TM gap above band 3 of a hexagonal photonic crystal of round rods, with plane group p31m

Light in the plane of an infinite crystal obeys −∇²E = (2πν)² εE, for the field perpendicular to the plane, where ν is 1 over the vacuum wavelength. The cell is spanned by two unit vectors 120° apart. With centres in fractional coordinates, ε = 9 in discs of radius 0.04 centred at (1/3, 2/3) and (2/3, 1/3); ε = 9 in discs of radius 0.08 centred at (0, 0.6), (0.4, 0.4) and (0.6, 0); and ε = 2 elsewhere. Bound max ν₃(k) and min ν₄(k) over the Brillouin zone.

Bounds, including that on |k|, are rounded outwards (lower ones down, upper ones up). So are the percentages that bound gap/midgap, which come from the printed bounds on ν.

Wave vectors are listed in the reciprocal basis, so exp(2πi G·r) is periodic for integers G = (h, j), and |G|² = (4/3)[h² + hj + j²]. The discs fill f = 2×π×0.04²/(√3/2) ≈ 0.01161 and 3×π×0.08²/(√3/2) ≈ 0.06965 of the cell. So ε has mean 2.569 and Fourier coefficients 7 × Σ f F S, where F = 2J₁(x)/x at x = 2π|G| × radius, and S is the mean of exp(−2πi G·r) over the centres. These are the first few, with each entry calculated from unrounded values:

G | G² | x | F | S | coefficient
(1, 0) | 4/3 | 0.29, 0.58 | 0.990, 0.958 | −0.5, −0.206 | −0.136
(1, 1) | 4 | 0.50, 1.01 | 0.969, 0.879 | 1, −0.436 + 0.709i | −0.108 + 0.304i
(2, 0) | 16/3 | 0.58, 1.16 | 0.958, 0.841 | −0.5, 0.539 | 0.182
(2, 1) | 28/3 | 0.77, 1.54 | 0.928, 0.733 | −0.5, −0.064 − 0.438i | −0.060 − 0.157i
(3, 0) | 12 | 0.87, 1.74 | 0.908, 0.666 | 1, 0.539 | 0.249
(2, 2) | 16 | 1.01, 2.01 | 0.879, 0.573 | 1, −0.064 − 0.438i | 0.054 − 0.122i
(3, 1) | 52/3 | 1.05, 2.09 | 0.869, 0.544 | −0.5, −0.436 + 0.709i | −0.151 + 0.188i

Write [g] for a function's matrix in the kept plane waves. Ritz's method, with [ε], gives upper bounds. By Cauchy–Schwarz, multiplication by a positive g is at least the operator that is [1/g]⁻¹ on those waves and 0 on the rest. Apply that to g = c − ε, with a constant c > 9. The omitted waves then decouple and see ε = c. So replacing [ε] by c − [1/g]⁻¹ gives lower bounds, so long as each omitted wave has |k + G|² ≥ cν².

Symmetry and time reversal leave 1/12 of the zone, a triangle with corners Γ = (0, 0), M = (1/2, 0) and K = (1/3, 1/3). There |k| ≤ 0.667, so c = (least omitted |G| − 0.667)²/0.8², rounded down, serves up to ν = 0.8. Where a coarse search puts the edges:

waves | next G² | c | ν₃ at Γ | ν₄ at M | time
13 | 16/3 | 4.21 | ≤ 0.631, no lower bound | ≤ 0.670, no lower bound | 3 ms
43 | 52/3 | 19.1 | [0.586, 0.611] | [0.651, 0.667] | 9 ms
121 | 48 | 61.2 | [0.6046, 0.6072] | [0.6629, 0.6649] | 43 ms
349 | 388/3 | 179 | [0.60642, 0.60697] | [0.66412, 0.66440] | 1.1 s

With 349 waves, the symmetry points and corners have:

k | vacuum ν² | ν₃ | ν₄
Γ | 0, 4/3 (×6) | [0.606, 0.607] | [0.728, 0.730]
M | 1/3 (×2), 1 (×2) | [0.562, 0.564] | [0.664, 0.665]
K | 4/9 (×3), 16/9 (×3) | [0.432, 0.433] | [0.749, 0.751]

The quadratic form is convex in k. So on a triangle, the top Ritz value in the centre's three lowest states is greatest at a corner, and bounds ν₃ from above. Five triangles give ν₃ ≤ 0.6201:

corners | its ν there
Γ, (1/8, 0), (1/12, 1/12) | 0.6201, 0.5999, 0.5961
(1/12, 1/12), (1/4, 0), (1/6, 1/6) | 0.5968, 0.5929, 0.5487
(1/8, 0), (1/4, 0), (1/12, 1/12) | 0.6001, 0.5842, 0.5958
(1/6, 1/6), M, K | 0.5469, 0.5934, 0.4371
(1/4, 0), M, (1/6, 1/6) | 0.5901, 0.5722, 0.5523

For ν₄, take the lower-bound form, replace it by its tangent in k at the centre, and add a large penalty, of rank three, on its own three lowest states there. The least eigenvalue is then at most ν₄², and concave in k, so it's least at a corner. Five triangles give ν₄ ≥ 0.6439:

corners | its ν there
Γ, (1/4, 0), (1/6, 1/6) | 0.6995, 0.6832, 0.6989
(1/6, 1/6), (1/3, 1/12), K | 0.7101, 0.6781, 0.7385
(1/4, 0), M, (1/6, 1/6) | 0.6810, 0.6439, 0.7055
(1/3, 1/12), (5/12, 1/6), K | 0.6749, 0.7110, 0.7436
(1/3, 1/12), M, (5/12, 1/6) | 0.6835, 0.6487, 0.7045

Now bisect the worst cell repeatedly, each half keeping its parent's bound if that is better.

triangles | max ν₃ ≤ | min ν₄ ≥ | gap/midgap ≥ | time
1 + 1 | 0.6916 | 0.6314 | not proved | 0.4 s
5 + 5 | 0.6201 | 0.6439 | 3.7% | 2.6 s
20 + 20 | 0.6070 | 0.6638 | 8.9% | 8.1 s
20 + 80 | 0.6070 | 0.6641 | 8.9% | 24 s

So 0.6070 < ν < 0.6641 has no TM mode. Conversely ν₃ ≥ 0.60642 at Γ and ν₄ ≤ 0.6644 at M, which encloses both edges and limits the ratio to 9.2%. Before rounding, the cutoff's uncertainty in those two levels makes up nearly all of the enclosures' combined width. Those two Ritz states hold 64% and 15% of their electric energy where ε = 9.

TE modes fill this gap: band 3 runs from below 0.451 at K to above 0.748 at Γ.

With 151 waves and other sizes:

radius | max ν₃ | min ν₄
0.025, 0.065 | [0.652, 0.656] | [0.682, 0.685]
0.035, 0.075 | [0.619, 0.623] | [0.669, 0.672]
0.045, 0.085 | [0.589, 0.593] | [0.654, 0.657]
0.055, 0.095 | [0.562, 0.566] | [0.637, 0.640]

Raising ε anywhere lowers every frequency, so 0.623 < ν < 0.654 stays free of TM modes even if each radius errs independently by up to 0.005.